Sums of squares for a spin-½ chain with XXX, YYZ, ZYY and YZY terms

Each site n ∈ ℤ has a spin ½, with Pauli matrices Xₙ, Yₙ, Zₙ, and

H = Σₙ [XₙXₙ₊₁Xₙ₊₂ − 0.5 (YₙYₙ₊₁Zₙ₊₂ + ZₙYₙ₊₁Yₙ₊₂) − 2 YₙZₙ₊₁Yₙ₊₂].

Bound the ground-state energy per site, e, by writing H as a constant plus squares.

Bounds are rounded outwards (lower ones down, upper ones up). Gaps come from the printed numbers.

Term by term, e ≥ −4. Anticommuting terms do better, with a term shared among its translates where that helps: (−(1/6)Y₁Y₂Z₃ − (1/6)Y₂Y₃Z₄ − (1/6)Y₃Y₄Z₅)² = 1/12 and (X₁X₂X₃ − 2Y₁Z₂Y₃ − 0.5Z₃Y₄Y₅)² = 5.25, so e ≥ −√(1/12) − √5.25 ≥ −2.580.

A square A†A has a nonnegative mean, and a Pauli string's lies in [−1, 1]. Write ≃ for equality once summed over translates.
A = 5 + 2X₁X₂X₃ − 2Y₁Y₂Z₃ − 4Y₃Z₄Y₅ has A†A = 49 + 20X₁X₂X₃ − 20Y₁Y₂Z₃ − 40Y₃Z₄Y₅ ≃ 49 + 20X₁X₂X₃ − 20Y₁Y₂Z₃ − 40Y₁Z₂Y₃.
B = 5 + 2X₁X₂X₃ − 4Y₁Z₂Y₃ − 2Z₃Y₄Y₅ has B†B = 49 + 20X₁X₂X₃ − 40Y₁Z₂Y₃ − 20Z₃Y₄Y₅ ≃ 49 + 20X₁X₂X₃ − 40Y₁Z₂Y₃ − 20Z₁Y₂Y₃.
The summand of H is then ≃ 0.025 A†A + 0.025 B†B − 2.45, so e ≥ −2.45.

Matrix-product states of bond dimension χ give e ≤ −1.652 (χ = 2), −2.142 (χ = 4), −2.182 (χ = 8), −2.216 (χ = 16) and −2.219 (χ = 32). From its unrounded means, the best has ⟨A†A⟩ = 4.6 and ⟨B†B⟩ = 4.6. With their weights these contribute 0.115 + 0.115 = 0.230, which up to rounding is its excess over −2.45. The best product state found has −1.155, which puts the correlation energy at about 1.064. Gaps to −2.219 below are fractions of that.

A semidefinite program finds the best squares built from all strings, of limited length, in a window of sites, with leftover terms of H bounded by their size:

most factors | most sites spanned | window | strings | e ≥ | gap | time
1 | 1 | 4 | 13 | −4 | 167% | 0.02 s
1 | 1 | 12 | 37 | −4 | 167% | 0.02 s
2 | 2 | 4 | 40 | −3.176 | 90% | 0.03 s
2 | 2 | 10 | 112 | −2.801 | 55% | 0.08 s
2 | 3 | 6 | 100 | −2.458 | 22% | 0.06 s
3 | 3 | 4 | 112 | −2.587 | 35% | 0.06 s
3 | 3 | 6 | 208 | −2.431 | 20% | 0.2 s
2 | 3 | 10 | 184 | −2.404 | 17% | 0.2 s
3 | 3 | 8 | 304 | −2.319 | 9.4% | 0.9 s
3 | 3 | 12 | 496 | −2.297 | 7.3% | 6 s
3 | 4 | 6 | 397 | −2.431 | 20% | 0.7 s
4 | 4 | 6 | 640 | −2.431 | 20% | 3 s

So −2.297 ≤ e ≤ −2.219. The lower bound comes from the row (3, 3, 12), by a separate certificate that is not printed. The row (2, 3, 10) falls from −2.404 to −2.462 when the squares may not use YₙYₙ₊₁ anywhere, −2.443 without YₙXₙ₊₁, −2.443 without XₙYₙ₊₁, −2.440 without Zₙ, −2.423 without XₙZₙ₊₁, −2.423 without ZₙXₙ₊₁, −2.412 without XₙYₙ₊₂ and −2.412 without ZₙZₙ₊₁. Other strings, which it uses no more than these, were not tested.

uncertified mean | best row's optimum | trial state
XₙXₙ₊₁Xₙ₊₂ | −0.341 | −0.216
YₙYₙ₊₁Zₙ₊₂ | 0.317 | 0.256
ZₙYₙ₊₁Yₙ₊₂ | 0.317 | 0.256
YₙZₙ₊₁Yₙ₊₂ | 0.819 | 0.874